Certifying the spin gap of a pentagonal prism in the Hubbard model

The 10 sites have one orbital each, and the 15 bonds are 1–2–3–4–5, 6–7–8–9–10, 1–5, 1–6, 2–7, 3–8, 4–9, 5–10 and 6–10. The Hamiltonian is H = −t Σ hᵢⱼ + U Σ nᵢ↑nᵢ↓, where hᵢⱼ = Σσ (c†ᵢσ cⱼσ + h.c.) hops along a bond. Here t = 1 and U = 4, so energies are in units of t.

For six electrons in this finite lattice model, E(S) is the lowest energy with total spin S. Which spin lies lowest, and by how much?

Bounds are rounded outwards (lower ones down, upper ones up). Gaps and percentages come from the rounded numbers.

The one-electron levels are −3, −1.618 (twice), −1, 0.382 (twice), 0.618 (twice) and 2.618 (twice), so six free electrons close a shell below a gap of 0.618.

S | multiplets | free electrons | E(S) ≤ (numerical eigenvector)
0 | 4,950 | −12.47 | −10.197
1 | 6,930 | −11.85 | −9.741
2 | 2,310 | −9.85 | −8.491
3 | 210 | −6.47 | −6.472

The trial states suggest Δ = E(1) − E(0) ≈ 0.456, but a positive lower bound on Δ needs a lower bound on E(1) above −10.197. We minimize ⟨H⟩ over moments for which ⟨A†B⟩ is a positive semidefinite matrix, and verify the dual solution in interval arithmetic. The sector enters as ⟨A†Z⟩ = 0 for Z = Σnᵢ − 6 and the total Sᶻ − S and S⁺, which annihilate a multiplet's top state. Moments are averaged over the 20 permutations of the sites that preserve H. Rung 0 draws A and B from 1, cᵢσ, nᵢ, nᵢ↑nᵢ↓, cᵢ↑cᵢ↓ and the spins Sᵢ, and each later rung adds a family, all together with adjoints, spin-rotated images and i ↔ j.

rung | added | moments | seconds | E(0) ≥ | E(1) ≥ | Δ ≥ | Δ ≤
0 | – | 32 and 53 | 0.07 | −12.473 | −11.855 | −1.658 | 2.732
1 | nᵢ↓cᵢ↑ on the 10 sites | 42 and 73 | 0.07 | −11.108 | −10.625 | −0.428 | 1.367
2 | Sᶻᵢcⱼ↑ + S⁻ᵢcⱼ↓ on the 15 bonds | 93 and 179 | 0.3 | −10.577 | −10.285 | −0.088 | 0.836
3 | Sᶻᵢcₖ↑ + S⁻ᵢcₖ↓ on the 20 pairs i, k two bonds apart | 210 and 439 | 2.0 | −10.446 | −10.140 | 0.057 | 0.705
4 | c†ᵢσ cⱼσ′ and cᵢσ cⱼσ′ on the 15 bonds | 271 and 581 | 1.9 | −10.444 | −10.133 | 0.064 | 0.703
5 | nᵢcⱼ↑ on the 15 bonds | 381 and 811 | 4.8 | −10.422 | −10.083 | 0.114 | 0.681
6 | c†ⱼ↓cᵢ↑cᵢ↓ on the 15 bonds | 521 and 1099 | 7.6 | −10.409 | −10.040 | 0.157 | 0.668

Rung 3 is the first to prove Δ > 0, and the last bracket is 112% as wide as the expected gap. For the other spins, rung 0 without the condition on S⁺ gives E(S) ≥ −9.855 for all S ≥ 2. So the ground state is a singlet, and these bounds put every other spin at least 0.157 higher. The differences of each rung's two lower bounds, 0.483, 0.292, 0.306, 0.311, 0.339 and 0.369 from rung 1 on, are only estimates. At rung 6, a rotation-invariant mixture with only ⟨S²⟩ ≥ 2 has 521 moments and gives E(1) ≥ −10.419, a loss of 0.379. Keeping Sᶻ = 1 but dropping the condition on S⁺ gives −10.040, with no loss at these digits.

Some uncertified moments at rung 6, beside the symmetry-averaged trial states', are:

moment | S = 0, optimum | S = 0, trial | S = 1, optimum | S = 1, trial
⟨Sᶻ₁⟩ | 0.000 | 0.000 | 0.100 | 0.100
⟨h₁₂⟩ | 0.689 | 0.636 | 0.731 | 0.729
⟨h₁₆⟩ | 0.917 | 1.035 | 0.740 | 0.746
electrons per orbital at −3.000 | 1.895 | 1.891 | 1.903 | 1.892
electrons per orbital at −1.618 | 1.669 | 1.825 | 1.407 | 1.429
electrons per orbital at −1.000 | 0.573 | 0.201 | 0.974 | 0.969
electrons per orbital at 0.382 | 0.046 | 0.075 | 0.072 | 0.056

For other values of U the first rungs give these lower bounds on Δ.

U | E(0) ≤ | E(1) ≤ | difference | rung 1 | rung 2 | rung 3 | rung 4 | rung 5 | rung 6
−8 | −27.576 | −22.897 | 4.679 | 2.781 | 2.997 | 3.110 | 3.264 | 3.624 | 3.936
−2 | −14.768 | −13.790 | 0.978 | 0.366 | 0.476 | 0.535 | 0.563 | 0.658 | 0.804
1 | −11.675 | −11.132 | 0.543 | 0.372 | 0.421 | 0.470 | 0.471 | 0.486 | 0.502
2 | −11.056 | −10.556 | 0.500 | 0.047 | 0.204 | 0.308 | 0.312 | 0.342 | 0.374
8 | −9.297 | −8.891 | 0.406 | −0.931 | −0.380 | −0.213 | −0.210 | −0.143 | −0.109
16 | −8.613 | −8.264 | 0.349 | −1.297 | −0.586 | −0.427 | −0.424 | −0.344 | −0.317